Band bottom of a hexagonal array of quantum dots with plane group p3

A particle in the infinite continuum has H = −∇²/(4π²) + V. The cell is spanned by two unit vectors 120° apart. With centres in fractional coordinates, V = −8 in a disc of radius 0.08 centred at (1/3, 2/3); V = −8 in discs of radius 0.12 centred at (0, 1/4), (1/4, 0) and (3/4, 3/4); and V = 0 elsewhere. Bound its least energy E₀.

Bounds are rounded outwards (lower ones down, upper ones up), and each term in a sum's upper bound is rounded up. Percentage widths come from the printed numbers.

The discs fill f = π×0.08²/(√3/2) ≈ 0.02322 and 3×π×0.12²/(√3/2) ≈ 0.1567 of the cell. So ⟨V⟩ ≈ −1.4394, its variance is σ² ≈ 9.443, and −8 ≤ E₀ ≤ −1.43. Wave vectors are listed in the reciprocal basis, so exp(2πi G·r) is periodic for integers G = (h, j), and |G|² = (4/3)[h² + hj + j²]. The ground state is periodic, and every wave but the constant has kinetic energy t = |G|² ≥ 4/3. Temple's bound fails, since 4/3 − 8 doesn't exceed ⟨V⟩. Capping all those t at 4/3 lowers H to 4/3 + V minus 4/3 times the projector on the constant. So E is a lower bound if 4/3 + V − E is positive, with harmonic mean at least 4/3. At E = −6.95 that mean is 1/(0.02322/(4/3 − 1.05) + 0.1567/(4/3 − 1.05) + 0.82008/(4/3 + 6.95)) ≈ 1.362.

The Fourier coefficients are V(G) = Σ V f F S, where F = 2J₁(x)/x at x = 2π|G| × radius, and S is the mean of exp(−2πi G·r) over the centres. Let w sum |V(G)|² over a set of equivalent G, so that by Parseval the w total σ². Off the constant, H ≥ t − 8, so by the Schur complement any E below −20/3 with Σ w/(t − 8 − E) ≤ ⟨V⟩ − E is a lower bound. Try E = −6.84, with F and w calculated from unrounded values:

G | count | t | x | F | S | w | w/(t − 1.16) ≤
(1, 0) | 6 | 4/3 | 0.58, 0.87 | 0.958, 0.908 | −0.5 − 0.866i, 0.333 | 0.6490 | 3.745
(1, 1) | 6 | 4 | 1.01, 1.51 | 0.879, 0.741 | 1, −0.333 − 0.667i | 2.433 | 0.857
(2, 0) | 6 | 16/3 | 1.16, 1.74 | 0.841, 0.666 | −0.5 + 0.866i, −0.333 | 0.8718 | 0.209
(1, 2) | 6 | 28/3 | 1.54, 2.30 | 0.733, 0.468 | −0.5 + 0.866i, −0.333 − 0.667i | 0.8660 | 0.106
(2, 1) | 6 | 28/3 | 1.54, 2.30 | 0.733, 0.468 | −0.5 − 0.866i, −0.333 − 0.667i | 1.973 | 0.242
(3, 0) | 6 | 12 | 1.74, 2.61 | 0.666, 0.358 | 1, 0.333 | 0.448 | 0.042
(2, 2) | 6 | 16 | 2.01, 3.02 | 0.573, 0.221 | 1, −0.333 | 0.00119 | 0.001
(1, 3) | 6 | 52/3 | 2.09, 3.14 | 0.544, 0.182 | −0.5 − 0.866i, 0.333 | 0.0498 | 0.004
(3, 1) | 6 | 52/3 | 2.09, 3.14 | 0.544, 0.182 | −0.5 + 0.866i, 0.333 | 0.0498 | 0.004

The remaining 2.10, or 22% of σ², has t ≥ 64/3 and adds at most 0.105. The total, 5.315, is under ⟨V⟩ − E ≥ 5.400, so E₀ ≥ −6.84, which beats −6.95.

Now keep all waves below t = Λ, and write [g] for a function's matrix in them. Schur's bound subtracts ([V²] − [V]²)/(Λ − 8 − E) from [V]. Capping the kinetic energy at Λ replaces [V] by [1/(Λ + V − E)]⁻¹ − Λ + E, since a positive g is at least [1/g]⁻¹. Either way, E is a lower bound if t plus that matrix has no eigenvalue below E.

waves | Λ | Ritz (upper) | Schur | capped | width/(⟨V⟩ − E₀) | time
1 | 4/3 | −1.43 | −8.09 | −6.95 | 234% | 4 ms
7 | 4 | −1.75 | −6.78 | −5.31 | 151% | 4 ms
19 | 28/3 | −2.83 | −5.00 | −4.17 | 57% | 4 ms
73 | 28 | −3.76 | −3.90 | −3.88 | 5.1% | 13 ms
199 | 76 | −3.789 | −3.816 | −3.814 | 1.1% | 0.1 s
595 | 676/3 | −3.7943 | −3.7999 | −3.7998 | 0.23% | 1.8 s

So −3.7998 ≤ E₀ ≤ −3.7943. From 73 waves on, the width falls about as Λ^−1.5. The Ritz state has kinetic energy 2.1, and 0.26% and 74% of its weight in the two sets of discs, which fill 2.3% and 16%.

Second-order perturbation theory has Σw/t ≈ 0.487 + 0.608 + 0.163 + 0.093 + 0.211 + 0.037 + 7×10⁻⁵ + 0.003 + 0.003, plus at most 0.099. Its energy, in [−3.15, −3.04], is provably too high.

At other strengths:

V scaled by | ⟨V⟩ | capped, one wave | E₀ from 199 waves
−1 | 1.44 | 0.21 | [0.607, 0.613]
0.25 | −0.36 | −1.11 | [−0.484, −0.481]
1 | −1.44 | −6.95 | [−3.814, −3.789]
4 | −5.76 | −30.92 | [−25.56, −25.35]